Proving the ground-state spin of a seven-site cluster with 15 bonds as a site energy varies

The seven sites have one orbital each, and the 15 bonds are 1–2–3–4–5, 1–4, 1–6, 1–7, 2–4, 2–5, 2–6, 2–7, 3–6, 3–7, 4–6 and 4–7. The Hamiltonian is H = −t Σ hᵢⱼ + U Σ nᵢ↑nᵢ↓, where hᵢⱼ = Σσ (c†ᵢσ cⱼσ + h.c.) hops along a bond. Here t = 1 and U = 6, so energies are in units of t.

Let H(λ) be this Hamiltonian with the energy of sites 1, 3 and 6 raised by λ. E(S) is the finite model's lowest energy with eight electrons and total spin S. Which spin is lowest at each point of 2 ≤ λ ≤ 5?

Lower bounds are rounded down, intervals where the spin is proved are rounded inwards, and those that contain a crossing outwards. Percentages come from the printed intervals.

Values on a grid prove nothing in between, but each E is a minimum of functions linear in λ, and so is concave. It therefore lies above the chord through any two lower bounds, between their points, and below the straight line ⟨H(λ)⟩ of any one trial state, whose slope is that state's occupation of the shifted sites. The lower bounds below come from verified Cholesky factorizations (the numbers of multiplets are 490 for S = 0 and 588 for S = 1; 0.8 s in all), and the lines from the lowest state at each point, rounded upwards.

λ | E(0) ≥ | line above E(0) | E(1) ≥ | line above E(1) | other spins ≥
2 | 7.1690 | 1.0859 + 3.0416λ | 7.0748 | 0.8634 + 3.1058λ | 7.5354
3 | 10.1424 | 1.4565 + 2.8954λ | 10.1147 | 1.214 + 2.967λ | 10.6487
3.3 | 11.0022 | 1.6462 + 2.8352λ | 10.9967 | 1.3896 + 2.9113λ | 11.5151
3.38 | 11.2283 | 1.7053 + 2.8175λ | 11.2289 | 1.4457 + 2.8945λ | 11.7386
3.5 | 11.5647 | 1.8007 + 2.7898λ | 11.5747 | 1.5381 + 2.8677λ | 12.0702
4 | 12.9284 | 2.2792 + 2.6624λ | 12.9764 | 2.0417 + 2.7338λ | 13.4157
5 | 15.4555 | 3.4917 + 2.3928λ | 15.5540 | 3.4421 + 2.4225λ | 15.9569

The lines above E(0) from λ = 4 and 5 meet at λ ≈ 4.4974, at a height of 14.2531. The nearest rival chord, under E(1), is at 14.2585 there and clears both ends too, so S = 0 on that whole interval. Between λ = 3 and 3.3, the chord under E(0) minus the line 1.214 + 2.967λ above E(1) goes from 0.0274 to −0.0029, which gives S = 1 from 3 up to 3.271. Between λ = 3.5 and 3.38, the chord under E(1) minus the line 1.8007 + 2.7898λ above E(0) goes from 0.0097 to −0.001324, which gives S = 0 from 3.5 down to 3.395. The points were chosen one at a time, each near the middle of a long stretch that was still open. Using every interval's chords and the lines from its two ends, they decide this much:

point added | proved | share of the range left open
2 and 5 | S = 1 on (2, 2.27); S = 0 on (4.78, 5) | 84%
4 | S = 1 on (2, 2.41); S = 0 on (3.84, 5) | 48%
3 | S = 1 on (2, 3.15); S = 0 on (3.77, 5) | 21%
3.5 | S = 1 on (2, 3.22); S = 0 on (3.43, 5) | 7.0%
3.3 | S = 1 on (2, 3.353); S = 0 on (3.404, 5) | 1.7%
3.38 | S = 1 on (2, 3.368); S = 0 on (3.375, 5) | 0.23%

The triplet and the singlet cross somewhere in 3.368 ≤ λ ≤ 3.375. At λ = 3.38 their lines' slopes are 2.8945 and 2.8175, so raising λ favours the singlet.